A ladder of bounds on the lowest ¹Σ⁺, ³Σ⁺ and ³Π levels of He₂H³⁺ (line with spacings R and 5R/4, R = 1.25 bohr)

Two electrons move in the continuum around fixed nuclei: He(1), H and He(2) lie on a line in that order, with spacings R and 5R/4, where R = 1.25. In atomic units Ĥ = h₁ + h₂ + 1/r₁₂, with h = −∇²/2 − 2/r_He(1) − 1/r_H − 2/r_He(2). Energies omit the nuclear repulsion, 2/1.25 + 2/1.563 + 4/2.813 ≈ 4.302. The point group is C∞v, of whose rotations about the z axis only multiples of 45° are used to sort the states. In each of the sectors ¹Σ⁺ (totally symmetric), ³Σ⁺ and ³Π (transforming like x), the levels are E₀ ≤ E₁ ≤ …, with each multiplet counted once. Enclose E₀.

Bounds are rounded outwards (lower ones and ρ down, upper ones up). Percentage gaps come from the printed numbers.

The simplest bound unites the centres. With the hydrogen-like g_A = −∇²/2 − 5/r_A, h = (2/5)g_He(1) + (1/5)g_H + (2/5)g_He(2), so dropping the repulsion and filling each g's shells gives at least −25 for singlets (1s²) and −15.625 for triplets (1s 2s). The states of h below −0.57 are counted by the eigenvalues above 1 of its Birman–Schwinger kernel. Expanding that in 1950 Sturmians, with a bound on the rest, shows that eigenvalue number 32 is at most 0.965, so there are only 31: 11×σ + 6×π + 3×δ + φ. Gaussian orbitals |i⟩ approximate those, and 3×π + 4×σ + δ more allow for correlation. Bounds on their residuals prove h ≥ Σ eᵢ|i⟩⟨i| − 0.57(1 − P), where P projects on all 43. These are the main ones used below, with their radius about the centre of charge, their mean inverse distance from each kind of centre (which shows where they sit) and their e:

orbital | √⟨r²⟩ | ⟨1/r_He(1)⟩ | ⟨1/r_H⟩ | ⟨1/r_He(2)⟩ | e
1σ | 1.36 | 1.51 | 1.04 | 0.66 | −3.673
2σ | 1.57 | 0.79 | 0.70 | 1.65 | −3.351
3σ | 1.50 | 0.92 | 1.18 | 0.82 | −2.234
1π | 1.91 | 0.56 | 0.66 | 0.51 | −1.823
4σ | 2.7 | 0.50 | 0.51 | 0.42 | −1.472
2π | 2.4 | 0.50 | 0.48 | 0.52 | −1.368

¹Σ⁺ has 15·16/2 (σ⊗σ) + 9·10/2 (π⊗π) + 4·5/2 (δ⊗δ) + 1·2/2 (φ⊗φ) = 176 configurations. ³Σ⁺ has 15·14/2 (σ⊗σ) + 9·8/2 (π⊗π) + 4·3/2 (δ⊗δ) = 147 configurations. ³Π has 15·9 (σ⊗π) + 9·4 (π⊗δ) + 4·1 (δ⊗φ) = 175 configurations. Without repulsion a configuration has its bare energy, the sum of its e. A state with an electron outside P is only known to lie above −3.673 − 0.57 = −4.243, a ceiling on every bound from these orbitals. Bazley's projection restores part of the repulsion: by Cauchy–Schwarz, 1/r₁₂ is at least the operator that is (Q r₁₂ Q)⁻¹ on a set Q of configurations and 0 elsewhere, so that replacement lowers every level.

Alone in Q, a configuration is lifted by 1/⟨r₁₂⟩, which is less than its true ⟨1/r₁₂⟩, while the others stay at their bare energies. The lowest few are:

sector | configuration | bare | ⟨r₁₂⟩ | bare + 1/⟨r₁₂⟩ | ⟨1/r₁₂⟩
¹Σ⁺ | (1σ)² | −3.673 − 3.673 = −7.346 | 1.510 | −6.68 | 0.954
¹Σ⁺ | 1σ 2σ | −3.673 − 3.351 = −7.024 | 1.598 | −6.40 | 0.951
¹Σ⁺ | (2σ)² | −3.351 − 3.351 = −6.702 | 1.687 | −6.11 | 0.973
¹Σ⁺ | 1σ 3σ | −3.673 − 2.234 = −5.907 | 1.673 | −5.31 | 0.931
³Σ⁺ | 1σ 2σ | −3.673 − 3.351 = −7.024 | 2.553 | −6.63 | 0.432
³Σ⁺ | 1σ 3σ | −3.673 − 2.234 = −5.907 | 1.897 | −5.38 | 0.612
³Σ⁺ | 2σ 3σ | −3.351 − 2.234 = −5.585 | 2.242 | −5.14 | 0.554
³Σ⁺ | 1σ 4σ | −3.673 − 1.472 = −5.145 | 2.758 | −4.78 | 0.421
³Π | 1σ 1π | −3.673 − 1.823 = −5.496 | 2.248 | −5.05 | 0.521
³Π | 2σ 1π | −3.351 − 1.823 = −5.174 | 2.354 | −4.75 | 0.496
³Π | 1σ 2π | −3.673 − 1.368 = −5.041 | 2.633 | −4.66 | 0.460
³Π | 2σ 2π | −3.351 − 1.368 = −4.719 | 2.704 | −4.35 | 0.460

With Q made of all configurations of the lowest orbitals (40 s in all), each sector's first two levels are bounded as follows:

orbitals | size of Q in ¹Σ⁺ | E₀ ≥ | E₁ ≥ | size of Q in ³Σ⁺ | E₀ ≥ | E₁ ≥ | size of Q in ³Π | E₀ ≥ | E₁ ≥
1 | 1 | −7.024 | −6.702 | 0 | −7.024 | −5.907 | 0 | −5.496 | −5.174
2 | 3 | −6.726 | −6.256 | 1 | −6.633 | −5.907 | 0 | −5.496 | −5.174
3 | 6 | −6.716 | −6.232 | 3 | −6.617 | −5.377 | 0 | −5.496 | −5.174
5 | 7 | −6.713 | −6.231 | 3 | −6.617 | −5.377 | 3 | −5.051 | −5.041
8 | 13 | −6.707 | −6.219 | 7 | −6.615 | −5.373 | 8 | −5.040 | −4.761
12 | 25 | −6.706 | −6.206 | 16 | −6.612 | −5.364 | 14 | −5.039 | −4.759
18 | 47 | −6.704 | −6.201 | 34 | −6.612 | −5.358 | 36 | −5.031 | −4.753
31 | 94 | −6.703 | −6.195 | 73 | −6.611 | −5.353 | 87 | −5.028 | −4.749
37 | 134 | −6.697 | −6.164 | 109 | −6.607 | −5.344 | 131 | −5.025 | −4.745
43 | 176 | −6.693 | −6.143 | 147 | −6.606 | −5.331 | 175 | −5.017 | −4.741

For a normalized ψ of K symmetrized correlated Gaussians, λ = ⟨Ĥ⟩ is an upper bound and r = (Ĥ − λ)ψ is the residual. If λ < ρ ≤ E₁, then (Ĥ − E₀)(Ĥ − ρ) ≥ 0, which gives Temple's E₀ ≥ λ − ‖r‖²/(ρ − λ). Even with half its kinetic energy, h is certified to stay above −6.3. So with T the electrons' kinetic energy and any s > 0, Ĥ + c ≥ (T + s)/2 for c = 12.6 + s/2. Dividing the product by Ĥ + c discounts the residual's short wavelengths, and gives the weighted bound E₀ ≥ λ − μ(ρ + c)/(ρ − λ) for a certified μ ≥ 2⟨r|(T + s)⁻¹|r⟩. Both norms are rounded up far enough to cover the rounding of λ.

¹Σ⁺ has ρ = −6.143, s = 2 and c = 13.6:

K | λ | ‖r‖² | μ | Temple's bound | weighted bound | seconds
4 | −6.523 | 7.62 | 0.237 | −26.6 | −11.174 | 0.3
8 | −6.619 | 6.03 | 0.112 | −19.3 | −8.374 | 0.6
16 | −6.664 | 4.08 | 0.0356 | −14.50 | −7.174 | 1.3
32 | −6.6774 | 2.04 | 0.00722 | −10.50 | −6.7782 | 2.4
64 | −6.6799 | 0.910 | 0.000952 | −8.38 | −6.6932 | 5.2
128 | −6.68022 | 0.301 | 8.00×10⁻⁵ | −7.241 | −6.68134 | 14
256 | −6.6802517 | 0.120 | 7.19×10⁻⁶ | −6.904 | −6.6803515 | 50

In the last row ρ − λ = 0.5372517, so the weighted bound subtracts 7.19×10⁻⁶·7.457/0.5372517 ≤ 0.0000998.

³Σ⁺ has ρ = −5.331, s = 2 and c = 13.6:

K | λ | ‖r‖² | μ | Temple's bound | weighted bound | seconds
4 | −6.484 | 7.83 | 0.206 | −13.28 | −7.962 | 0.2
8 | −6.567 | 6.23 | 0.0703 | −11.61 | −7.038 | 0.5
16 | −6.592 | 2.80 | 0.0162 | −8.82 | −6.699 | 0.9
32 | −6.5992 | 1.64 | 0.00285 | −7.90 | −6.6178 | 1.8
64 | −6.60035 | 0.669 | 0.000328 | −7.128 | −6.60249 | 5.1
128 | −6.600473 | 0.249 | 2.57×10⁻⁵ | −6.797 | −6.600641 | 15
256 | −6.6004823 | 0.0822 | 2.99×10⁻⁶ | −6.6653 | −6.6005018 | 48

In the last row ρ − λ = 1.2694823, so the weighted bound subtracts 2.99×10⁻⁶·8.269/1.2694823 ≤ 0.0000195.

³Π has ρ = −4.741, s = 2 and c = 13.6 (its Gaussians also reach ³Φ, which Bazley's bound puts above −4.243):

K | λ | ‖r‖² | μ | Temple's bound | weighted bound | seconds
4 | −4.902 | 3.00 | 0.136 | −23.6 | −12.386 | 0.3
8 | −4.975 | 2.77 | 0.0596 | −16.9 | −7.232 | 0.7
16 | −5.000 | 1.69 | 0.0194 | −11.53 | −5.664 | 1.9
32 | −5.0086 | 1.16 | 0.00463 | −9.35 | −5.1619 | 3.9
64 | −5.0104 | 0.504 | 0.000860 | −6.89 | −5.0387 | 8.4
128 | −5.01074 | 0.210 | 0.000174 | −5.790 | −5.01646 | 22
256 | −5.01080 | 0.102 | 3.51×10⁻⁵ | −5.389 | −5.01196 | 77

In the last row ρ − λ = 0.26980, so the weighted bound subtracts 3.51×10⁻⁵·8.859/0.26980 ≤ 0.00116.

Here are the lower bounds together. In brackets is each one's gap to the best upper bound, relative to the ionization energy (the ion's ground energy, from a separate trial function, less this level's upper bound: −3.671 + 6.680 = 3.009 for ¹Σ⁺, −3.671 + 6.600 = 2.929 for ³Σ⁺, −3.671 + 5.010 = 1.339 for ³Π).

method | ¹Σ⁺ | ³Σ⁺ | ³Π
united centres | −25 (609%) | −15.625 (308%) | −15.625 (793%)
bare | −7.346 (22%) | −7.024 (14%) | −5.496 (36%)
Bazley, one configuration | −7.024 (11%) | −6.633 (1.1%) | −5.174 (12%)
Bazley, 43 orbitals | −6.693 (0.42%) | −6.606 (0.19%) | −5.017 (0.46%)
Temple | −6.904 (7.4%) | −6.6653 (2.2%) | −5.389 (28%)
weighted | −6.6803515 (0.0033%) | −6.6005018 (0.00067%) | −5.01196 (0.087%)
E₀ ∈ | [−6.6803515, −6.6802517] | [−6.6005018, −6.6004823] | [−5.01196, −5.01080]

³Σ⁺ − ¹Σ⁺ is in [0.0797499, 0.0798692], and the first row whose bound on ³Σ⁺ proves that order is "Bazley, one configuration". ³Π − ¹Σ⁺ is in [1.6682917, 1.6695515], and the first row whose bound on ³Π proves that order is "bare". Adding at least 4.302 for the centres puts ¹Σ⁺ above −2.379, at least 1.621 above separated ground-state He⁺ + He⁺ + H⁺ (−2 − 2 = −4). Adding at least 4.302 for the centres puts ³Σ⁺ above −2.299, at least 1.701 above separated ground-state He⁺ + He⁺ + H⁺. The lowest triplet is ³Σ⁺, as the same methods give ³Π ≥ −5.01196, ³Δ ≥ −4.422 and at least −4.243 in every other sector. The last trial functions have these means, which are not bounds (Σ runs over the electrons, and equivalent centres are averaged):

state | kinetic energy | r₁₂ | 1/r₁₂ | Σ1/r_He(1) | Σ1/r_H | Σ1/r_He(2)
¹Σ⁺ | 3.573 | 2.42 | 0.495 | 2.308 | 1.807 | 2.163
³Σ⁺ | 4.011 | 2.66 | 0.408 | 2.335 | 1.660 | 2.345
³Π | 2.518 | 2.58 | 0.448 | 1.976 | 1.605 | 1.209